Ground-state phase diagram of the Ising model on the ruby lattice

The infinite ruby lattice has sites (−1,−1), (2,−1), (1,1), (3,1), (−1,2), (1,3), repeated with periods (5,0) and (0,5), with metric R² = x² + xy + y². Each site has a spin σ = ±1, and H = Σ J σᵢσⱼ + Σ Y σᵢσⱼσₖσₗ, counting each pair once, with couplings labelled by symmetry class. Y acts on every image of the rectangle (2,−1), (4,−1), (1,1), (3,1) (1/2 per site).

class | R² | example | pairs per site
1 | 3 | (2,−1) to (1,1) | 1
2 | 4 | (1,1) to (3,1) | 1
4 | 9 | (−2,1) to (1,1) | 1

Bound the ground-state energy per site, E₀, for all real J₁, J₂, J₄ and Y.

With spatial averages C = ⟨σᵢσⱼ⟩ and U = ⟨σᵢσⱼσₖσₗ⟩, the energy per site is E = J₁C₁ + J₂C₂ + J₄C₄ + (1/2)YU. An inequality that holds in every state of a small cluster can be averaged over all the cluster's symmetry images. That makes it a linear constraint on these moments in any configuration, periodic or not. Below, a, b, c, … are the values on a cluster's sites, in order, and brackets give the classes of their pairs.

On the triangle a (−2,1), b (1,1), c (−1,2) [ac, bc in class 1; ab in 4], ⟨(a+b−c)²⟩ = 3 − 4C₁ + 2C₄ ≥ 1, as the sum is odd, so L₁ = 1 − 2C₁ + C₄ ≥ 0.
On the equilateral triangle a (1,−2), b (−2,1), c (1,1) [all pairs in class 4], (a+b+c)² ≥ 1 gives L₂ = 1 + 3C₄ ≥ 0.
On (1,1), (3,1), (1,3) [all pairs in class 2], (a+b+c)² ≥ 1 gives L₃ = 1 + 3C₂ ≥ 0.
On the sites of L₁, (a+b+c)² ≥ 1 gives L₄ = 1 + 2C₁ + C₄ ≥ 0.
On the rectangle a (2,−1), b (4,−1), c (1,1), d (3,1), add these lines, whose means follow the arrows:
  −(ac + bd) → −2C₁
  abcd → U
Over 2⁴ states the least sum is −1, so L₅ = 1 − 2C₁ + U ≥ 0.
On the sites of L₅, add:
  −(ab + cd) → −2C₂
  abcd → U
Over 2⁴ states the least sum is −1, so L₆ = 1 − 2C₂ + U ≥ 0.
On the sites of L₅, add:
  ab + cd → 2C₂
  abcd → U
Over 2⁴ states the least sum is −1, so L₇ = 1 + 2C₂ + U ≥ 0.
On the sites of L₅, add:
  ac + bd → 2C₁
  abcd → U
Over 2⁴ states the least sum is −1, so L₈ = 1 + 2C₁ + U ≥ 0.
On a (2,−1), b (4,−1), c (1,1), d (3,1), e (−1,2), f (4,2), g (1,3), k (−1,4), l (2,4), add:
  −(ae + bf + kl) → −3C₄
  abcd + cegk + dfgl → 3U
Over 2⁹ states the least sum is −4, so L₉ = 4 − 3C₄ + 3U ≥ 0.

These, with the obvious 1 − C₄ ≥ 0 and 1 − U ≥ 0, enclose a polytope with 18 vertices. As E is linear, its least value at a vertex bounds E₀ from below.

vertex | k with Lₖ = 0 | C₁ | C₂ | C₄ | U | E
I | 1, 5, 6 | 1 | 1 | 1 | 1 | (2J₁ + 2J₂ + 2J₄ + Y)/2
II | 1, 2, 3 | 1/3 | −1/3 | −1/3 | 1 | (2J₁ − 2J₂ − 2J₄ + 3Y)/6
III | 1, 2, 3, 5, 7 | 1/3 | −1/3 | −1/3 | −1/3 | (2J₁ − 2J₂ − 2J₄ − Y)/6
IV | 2, 3, 4 | −1/3 | −1/3 | −1/3 | 1 | (3Y − 2J₁ − 2J₂ − 2J₄)/6
V | 2, 3, 4, 7, 8 | −1/3 | −1/3 | −1/3 | −1/3 | (−2J₁ − 2J₂ − 2J₄ − Y)/6
VI | 4, 6, 8 | −1 | 1 | 1 | 1 | (2J₂ + 2J₄ + Y − 2J₁)/2
VII | 1, 3, 5 | 1 | −1/3 | 1 | 1 | (6J₁ − 2J₂ + 6J₄ + 3Y)/6
VIII | 1, 2, 6 | 1/3 | 1 | −1/3 | 1 | (2J₁ + 6J₂ − 2J₄ + 3Y)/6
IX | 1, 2, 5, 6 | 1/3 | 1/3 | −1/3 | −1/3 | (2J₁ + 2J₂ − 2J₄ − Y)/6
X | 5, 6, 7, 8, 9 | 0 | 0 | 1/3 | −1 | (2J₄ − 3Y)/6
XI | 2, 5, 6, 7, 8 | 0 | 0 | −1/3 | −1 | (−2J₄ − 3Y)/6
XII | 2, 4, 6 | −1/3 | 1 | −1/3 | 1 | (6J₂ + 3Y − 2J₁ − 2J₄)/6
XIII | 2, 4, 6, 8 | −1/3 | 1/3 | −1/3 | −1/3 | (2J₂ − 2J₁ − 2J₄ − Y)/6
XIV | 3, 4, 8 | −1 | −1/3 | 1 | 1 | (6J₄ + 3Y − 6J₁ − 2J₂)/6
XV | 5, 6, 9 | 1/3 | 1/3 | 1 | −1/3 | (2J₁ + 2J₂ + 6J₄ − Y)/6
XVI | 3, 5, 7, 9 | 1/3 | −1/3 | 1 | −1/3 | (2J₁ − 2J₂ + 6J₄ − Y)/6
XVII | 6, 8, 9 | −1/3 | 1/3 | 1 | −1/3 | (2J₂ + 6J₄ − 2J₁ − Y)/6
XVIII | 3, 7, 8, 9 | −1/3 | −1/3 | 1 | −1/3 | (6J₄ − 2J₁ − 2J₂ − Y)/6

Periodic structures realize these:
I: σ = +1 everywhere.
II: σ = −1 only where y ≡ 1, 2 mod 5 (6-site cell).
III: σ = +1 only where 2x + y ≡ 2 mod 5 (6-site cell).
IV: σ = +1 only where x + y ≡ 2, 3 mod 5 (6-site cell).
V: σ = −1 only at (2,−1), (3,1), (1,3), with periods (5,0), (0,5) (6-site cell).
VI: σ = −1 only where x ≡ 1, 3 mod 5 (6-site cell).
VII: σ = −1 only where y ≡ 1, 2, 8, 9 mod 10 (12-site cell).
VIII: σ = −1 only where y ≡ 1, 2, 3, 4 mod 10 (12-site cell).
IX: σ = −1 only at (3,1), (−1,2), (1,3), (−1,4), with periods (5,0), (−5,10) (12-site cell).
X: σ = −1 only at (−1,−1), (2,−1), (3,1), (−1,2), (2,4), with periods (5,0), (−5,10) (12-site cell).
XI: σ = +1 only at (−1,−3), (−1,−1), (1,1), (3,1), (1,6), with periods (5,0), (−5,10) (12-site cell).
XII: σ = −1 only where y ≡ 0 mod 2 (12-site cell).
XIII: σ = −1 only at (−1,−3), (2,−1), (1,1), (3,1), (1,3), (2,4), with periods (5,0), (−5,10) (12-site cell).
XIV: σ = −1 only where y ≡ 1, 4, 7, 8 mod 10 (12-site cell).
XV: σ = −1 only where 4x − y ≡ 2, 14 mod 15 (18-site cell).
XVI: σ = −1 only where 4x − y ≡ 1, 3, 6, 9, 12, 13 mod 15 (18-site cell).
XVII: σ = +1 only where 4x − y ≡ 1, 3, 6, 13 mod 15 (18-site cell).
XVIII: σ = −1 only where 4x − y ≡ 1, 9, 12, 13 mod 15 (18-site cell).

As all 18 are realized, the bound is always exact. A realized vertex is a ground state wherever no adjacent vertex (in brackets) is lower, for example:
XVI: J₄ ≤ 0 (III), J₁ + Y ≥ 0 (VII), J₂ ≥ J₁ + 2J₄ + Y (X), J₂ ≥ 0 (XV), J₁ ≤ 0 (XVIII).
XVII: J₂ + Y ≥ J₁ (VI), J₁ ≥ J₂ + 2J₄ + Y (X), J₁ ≥ 0 (XV), J₂ ≤ 0 (XVIII).
XVIII: J₄ ≤ 0 (V), J₁ + J₂ ≥ 2J₄ + Y (X), Y ≥ J₁ (XIV), J₁ ≥ 0 (XVI), J₂ ≥ 0 (XVII).

The last table starts from the box in which each moment has its own range, and admits the Lₖ by cluster size. It counts the region's vertices and those that a structure realizes. The searches whose results were kept took 0.4 s.

inequalities | vertices | realized | relative volume
none | 16 | 2 | 7.42
up to 3 sites | 16 | 8 | 2.20
up to 4 sites | 16 | 15 | 1.01
up to 9 sites | 18 | 18 | 1.00